The C7–C8 π bond order in isatin from density matrices under an energy cap

Isatin, C₈H₅NO₂, has the SMILES O=C1Nc2ccccc2C1=O, whose order numbers its heavy atoms. It is held planar, with these (y, z) in Å: O1 (0.71, 3.67), C2 (0.45, 2.49), N3 (1.35, 1.43), C4 (0.71, 0.19), C5 (1.28, −1.08), C6 (0.40, −2.18), C7 (−0.99, −2.02), C8 (−1.54, −0.74), C9 (−0.69, 0.36), C10 (−0.96, 1.80), O11 (−2.01, 2.41). Hydrogens lie on the outer bisectors, with N–H = 1.01 Å and C–H = 1.09 Å. Ĥ is the Coulomb Hamiltonian of 8 of its 12 valence π electrons (68 electrons in all are frozen) in 8 orbitals: π₃² π₄² π₅² π₆² of Hartree–Fock (RHF) in 6-31G, and the lowest 4 of the 5 virtual π combinations closest to the STO-3G space. Its rounded integrals define a finite-basis problem, not the continuum one. Energies are in mEh, with totals counted from E(RHF) = −509.824 Eh. The Fock levels are π₃ −537 (25% on O11), π₄ −464, π₅ −374 (27% on C5), π₆ −335 (27% on C7), π₇ 94 (22% each on C10 and O11), π₈ 193 (29% on C8), π₉ 233 (22% on C7) and π₁₀ 324 (28% each on C10 and C2). Percentages are uncertified weights of orbitals on atoms and, below, of vectors in excitations i → a of the RHF determinant (only the largest are listed).

ψ is the lowest of 1764 ¹A′ states (in Cs), and A is the C7–C8 π bond order, ½(u†v + v†u) summed over spin, for their atomic p_x orbitals u and v. Operators are projected on these states. Atomic orbitals are the valence STO-3G functions, projected on all valence π orbitals, inactive ones included, and Löwdin-orthogonalized. Enclose ⟨A⟩ in ψ by semidefinite programs over the 1108 elements of the one- and two-electron density matrices, given the electron number N, the spin S and an upper bound U on the energy. Bounds are rounded outwards. Widths are taken from the printed bounds; other table entries, intermediate steps and diagnostics use unrounded values.

The one-electron matrix of A has the rounded eigenvalues −0.343, 0 (×6), 0.444, and the frozen electrons add 0.108. Filling the unrounded ones from either end with 4 pairs gives A₋ = −0.58 ≤ A ≤ A₊ = 1. Shell by shell, RHF gives 0.1079 (frozen electrons) + 2×0.0413 (π₃) + 2×0.1276 (π₄) + 2×0.0035 (π₅) + 2×0.1067 (π₆) ≈ 0.666. Every state has ⟨O†O⟩ ≥ 0 for O ~ aa (D), a†a† (Q) and a†a (G), and ⟨O†O + OO†⟩ ≥ 0 for aaa (T1). For O ~ a†a that keep its spin and spatial symmetry, the eigenstate ψ also obeys 28 Brillouin equations ⟨[Ĥ, O]⟩ = 0 (B) and, being the lowest, stability, ⟨[O†, [Ĥ, O]]⟩ ≥ 0 (St). So ⟨A⟩ lies between the extremes of A over all density matrices that pass these tests and have ⟨Ĥ⟩ ≤ U; no gap is needed. With U = −58.58, from full CI, verified dual solutions give these intervals, whose widths are in units of 0.0178, the distance from RHF's 0.6659 to the uncertified true 0.6481:
conditions | largest block | seconds | energy ≥ | ⟨A⟩ | width
D and occupations ≤ 2 | 36 | 1.4 | −1615 | [−0.58, 1.00] | 89
DQ | 36 | 2.0 | −397 | [−0.13, 0.94] | 60
DQG | 64 | 3.3 | −69 | [0.50, 0.77] | 15
DQG + B | 64 | 3.7 | −69 | [0.57, 0.71] | 7.9
DQG + T1 | 168 | 12 | −61.5 | [0.57, 0.72] | 8.4
DQG + T1 + B | 168 | 10 | −61.5 | [0.615, 0.676] | 3.4

B removes 48% of the DQG width. It cannot raise the energy bound, since the relaxed set is closed under orbital rotations. T1 takes the distance from that bound to U from 10.42 to 2.92, for which a square-root law predicts a width of 0.27×√(2.92/10.42) ≈ 0.14; it is 0.15. Keeping occupations between 0 and 2, DQG + B gives [0.55, 0.72] without D, [0.55, 0.72] without Q and [−0.12, 0.87] without G.

On states of this N and S, with the squares O†O sorted by O's spin, the DQG certificates read, with rounded multipliers, A − 0.50 ⪰ 0.00699(U − Ĥ) + squares, whose mean in ψ includes 36% from singlet G, 17% from triplet G and 16% from singlet Q; and 0.77 − A ⪰ 0.00539(U − Ĥ) + squares, whose mean in ψ includes 35% from singlet G, 16% from singlet Q and 15% from triplet G. DQG's extreme one-electron density matrices (uncertified) differ most in:
element | of A | at the minimum | in ψ | at the maximum
π₆–π₇ | 0.081 | −0.147 | −0.024 | 0.109
π₅–π₉ | 0.106 | −0.110 | 0.011 | 0.146
π₆–π₈ | 0.11 | −0.112 | 0.019 | 0.137
π₅–π₈ | 0.064 | −0.112 | −0.018 | 0.073
The minimum has |⟨[Ĥ, O]⟩| = 63 for the rotation of π₅ into π₉, and a violated doublet T1 condition, led by a(π₅) a(π₅) a(π₈). The maximum has |⟨[Ĥ, O]⟩| = 65 for the rotation of π₅ into π₉, and a violated doublet T1 condition, led by a(π₆) a(π₆) a(π₈).

Looser caps give these intervals, beside the extremes over genuine states under the same cap:
cap U | all ¹A′ states (uncertified) | DQG | DQG + B | DQG + B + St
none | – | [−0.58, 1.00] | [−0.58, 1.00] | [−0.19, 0.96]
0 (RHF) | [0.31, 0.90] | [0.27, 0.91] | [0.42, 0.79] | [0.42, 0.79]
−55.3 (CISD) | [0.57, 0.72] | [0.48, 0.79] | [0.56, 0.72] | [0.56, 0.72]
−58.58 (full CI) | [0.6438, 0.6524] | [0.50, 0.77] | [0.57, 0.71] | [0.57, 0.71]

Under the RHF cap, DQG + B gives a narrower interval than perfect knowledge of which density matrices belong to states would. With no cap, B and St leave 73% of DQG's interval, and B alone 100%. Every interval contains the RHF value, 0.6659, so the direction of the correlation shift is not decided.